An electron and a repulsive charge in a disc with a magnetic field, a flux line and a Neumann wall: Temple and Lehmann bounds

In effective atomic units, H = ½(−i∇ + A)² + 1/r acts in the 2D continuum region r < 4, with ∂ψ/∂r = 0 at r = 4. The vector potential A_φ = 0.05r + (1/3)/r describes a uniform field B = 0.1 and a line of 1/3 flux quanta at the centre. States go as e^(imφ). The wave function is regular at r = 0. Enclose E, the lowest level with m = −3. Levels are counted within that sector.

Bounds, including intermediate ones, are rounded outwards (lower ones down, upper ones up). Gaps and percentages come from the printed numbers.

If E < ρ ≤ E₂, the second level, then (H − E)(H − ρ) ≥ 0. That gives Temple's E ≥ ⟨H⟩ − variance/(ρ − ⟨H⟩) whenever ⟨H⟩ < ρ. Here ½(m/r + A_φ)² = (32/9)/r² − 2/15 + 0.00125r², so the kinetic energy has angular momentum 8/3. Since 1/r − 2/15 + 0.00125r² ≥ 41/300, and the second level without it is at least 1.797, E₂ ≥ 1.933. Rounding down, take ρ = 1.9.

Put r = 4x and write the radial function as r^(8/3) f(x). On 0 < x < 1,
  Hf = [−75x f″ − 475f′ + (600 − 320x + 48x³)f]/(2400x).
The measure is x^(19/3) dx, and f needs f′(1) = −(8/3)f(1). The first three basis functions are
  f₁ = 11 − 8x,  Hf₁ = (13/3)/x − 52/15 + (16/15)x + (11/50)x² − (4/25)x³
  f₂ = 14x − 11x²,  Hf₂ = −(133/48)/x + 205/24 − (277/60)x + (22/15)x² + (7/25)x³ − (11/50)x⁴
  f₃ = 17x² − 14x³,  Hf₃ = −187/24 + (243/16)x − (173/30)x² + (28/15)x³ + (17/50)x⁴ − (7/25)x⁵
i, j | ⟨fᵢ, fⱼ⟩ | ⟨fᵢ, Hfⱼ⟩ | ⟨Hfᵢ, Hfⱼ⟩
1, 1 | 783/350 | ≈1.45233908 | ≈0.950744745
1, 2 | 44091/21700 | ≈1.30854844 | ≈0.834921488
2, 2 | 1971/1054 | ≈1.23176937 | ≈0.849539171
1, 3 | 27351/14756 | 81036567/68246500 | ≈0.748446447
2, 3 | 67257/38998 | ≈1.15844976 | ≈0.855618994
3, 3 | 297/185 | ≈1.12323006 | ≈0.944289247

Alone, f₁ has ⟨H⟩ ≈ 0.64919 and variance 0.003529. Subtracting 0.003529/1.251 ≈ 0.00282 gives E ≥ 0.64637.
The 2×2 secular equation ε² − 2.79456ε + 1.39076 ≈ 0 has roots 0.64786 and 2.1468 (rounded up), so E ≤ 0.64786. Lehmann's vector, which maximizes the Temple bound, is near
  f = 4f₁ + f₂ = 44 − 18x − 11x²,
  Hf = (233/16)/x − 213/40 − (7/20)x + (176/75)x² − (9/25)x³ − (11/50)x⁴,
with ⟨H⟩ ≈ 0.64796 and variance 0.001902. Subtracting 0.001902/1.252 ≈ 0.00152 gives E ≥ 0.64644.
The 3×3 secular equation ε³ − 7.08322ε² + 13.3673ε − 5.95659 ≈ 0 has roots 0.64741, 2.1436 and 4.2923 (rounded up), so E ≤ 0.64741. Lehmann's vector is near
  f = 4f₁ + 13f₂ − 6f₃ = 44 + 150x − 245x² + 84x³,
  Hf = −(299/16)/x + 5757/40 − (1175/8)x + (4091/75)x² − (41/5)x³ − (49/10)x⁴ + (42/25)x⁵,
with ⟨H⟩ ≈ 0.6474096 and variance 2.877e-5. Subtracting 2.877e-5/1.253 ≈ 0.0000230 gives E ≥ 0.6473866.

More polynomials close the gap, which is given relative to Δ = E₂ − E ≈ 1.47:
functions | Ritz upper | Temple with Ritz's vector | Lehmann lower | gap/Δ | seconds
1 | 0.6492 | 0.6463 | 0.6463 | 0.0020 | 0.001
2 | 0.6479 | 0.6463 | 0.6464 | 0.0010 | 0.003
3 | 0.647405 | 0.647383 | 0.647388 | 1.2e-5 | 0.004
4 | 0.6474014 | 0.6473979 | 0.6473984 | 2.0e-6 | 0.005
6 | 0.6474010073 | 0.6474010048 | 0.6474010053 | 1.4e-9 | 0.008

The lower bound that each floor gives, with three functions (the last is min Hψ/ψ for a polynomial with one node):
floor | ρ | Lehmann
potential's minimum | 1.933 | 0.6473893
local energy | 2.12 | 0.6473993
At ρ = 1.9, raising the lower bound from 0.647388 to 0.6474010053 closes 77% of the 3-function gap.

Local-energy bounds on the lowest level at five values of m:
m | lower | upper
1 | 0.5710 | 0.5711
0 | 0.4213 | 0.4214
−1 | 0.3926 | 0.3927
−2 | 0.4760 | 0.4761
−3 | 0.6474 | 0.6475
So E lies above the lowest levels of m = 1, 0, −1 and −2.